Lattice gas on a chain with the infinite-range repulsion 216/r³, altered at short range

Each site of an infinite chain holds at most one classical particle, and every pair at distance r costs V(r) = 216/r³, except that V(2) = 3 and V(3) = 3. Bound the least energy per site, E₀, over all configurations of density θ = 4/9, 4/7, 3/5 or 5/8.

Bounds, including those on the terms of a sum, are rounded outwards (lower ones down, upper ones up). Gaps come from the printed bounds.

Number the particles along the chain. The distance from one to its k-th successor is an integer with mean k/θ. If a potential U is convex, Jensen's inequality says that it costs least when that distance takes only the two nearest integers. Summing over k gives Hubbard's lower bound.

Here V = 216, 3, 3, 27/8, 1.728, 1, … is not convex, as its second difference is −2.022 at r = 4. The greatest convex U below V differs from it in U(3) = 5/2, U(4) = 2 and U(5) = 3/2.

Another bound treats distances below R exactly, by a linear program over the frequencies of R-site windows. The positive tail can be dropped, or kept as a convex potential by extending it linearly inwards. For R = 4 the extension is 8.316, 6.669 and 5.022 at r = 1, 2 and 3, which leaves 207.684, −3.669 and −2.022 for the windows. Hubbard's bound on the convex part is then added to theirs.

At θ = 4/9, k = 1 to 4 cost at least (3U(2) + U(3))/4 = 2.875, (U(4) + U(5))/2 = 1.75, (U(6) + 3U(7))/4 ≥ 0.72230 and U(9) ≥ 0.29629 per particle. Each further 4 in k adds 9 to the distances, and all those terms add at least 0.46504. The sum, times θ, gives E₀ ≥ 2.7149. The most even pattern, 101010100 repeated, has E ≤ 3.1268. No period of up to 18 sites does better. So Hubbard's bound leaves a gap of 13% of that energy. The table gives the lower bounds from windows, with their gaps.

R | tail dropped | tail kept
4 | 1.1666 (63%) | 2.9437 (5.9%)
6 | 2.4583 (21%) | 3.1267 (0.0032%)
8 | 2.7595 (12%) | 3.1267 (0.0032%)
10 | 2.9001 (7.3%) | 3.1267 (0.0032%)

So 3.1267 ≤ E₀ ≤ 3.1268, which meet to within rounding.

At θ = 4/7, k = 1 to 4 cost at least (U(1) + 3U(2))/4 = 56.25, (U(3) + U(4))/2 = 2.25, (3U(5) + U(6))/4 = 1.375 and U(7) ≥ 0.6297 per particle. Each further 4 in k adds 7 to the distances, and all those terms add at least 0.9925. The sum, times θ, gives E₀ ≥ 35.141. The most even pattern, 1101010 repeated, has E ≤ 35.775. No period of up to 18 sites does better. So Hubbard's bound leaves a gap of 1.8%.

R | tail dropped | tail kept
4 | 32.785 (8.4%) | 35.539 (0.66%)
6 | 34.693 (3.0%) | 35.774 (0.0028%)
8 | 35.170 (1.7%) | 35.774 (0.0028%)
10 | 35.393 (1.1%) | 35.774 (0.0028%)

So 35.774 ≤ E₀ ≤ 35.775, which meet to within rounding.

At θ = 3/5, k = 1 to 3 cost at least (U(1) + 2U(2))/3 = 74, (2U(3) + U(4))/3 ≥ 2.3333 and U(5) = 1.5 per particle. Each further 3 in k adds 5 to the distances, and all those terms add at least 1.9006. The sum, times θ, gives E₀ ≥ 47.840. The most even pattern, 11010 repeated, has E ≤ 48.453. No period of up to 18 sites does better. So Hubbard's bound leaves a gap of 1.3%.

R | tail dropped | tail kept
4 | 45.300 (6.5%) | 48.122 (0.68%)
6 | 47.295 (2.4%) | 48.452 (0.0021%)
8 | 47.763 (1.4%) | 48.452 (0.0021%)
10 | 47.991 (0.95%) | 48.452 (0.0021%)

So 48.452 ≤ E₀ ≤ 48.453, which meet to within rounding.

At θ = 5/8, k = 1 to 5 cost at least (2U(1) + 3U(2))/5 = 88.2, (4U(3) + U(4))/5 = 2.4, (U(4) + 4U(5))/5 = 1.6, (3U(6) + 2U(7))/5 ≥ 0.8518 and U(8) ≥ 0.4218 per particle. Each further 5 in k adds 8 to the distances, and all those terms add at least 0.8712. The sum, times θ, gives E₀ ≥ 58.965. The most even pattern, 11011010 repeated, has E ≤ 59.674. No period of up to 18 sites does better. So Hubbard's bound leaves a gap of 1.2%.

R | tail dropped | tail kept
4 | 56.250 (5.7%) | 59.261 (0.69%)
6 | 58.322 (2.3%) | 59.655 (0.032%)
8 | 58.865 (1.4%) | 59.668 (0.010%)
10 | 59.187 (0.82%) | 59.671 (0.0050%)

So 59.671 ≤ E₀ ≤ 59.674.

The linear programs took 0.7 s.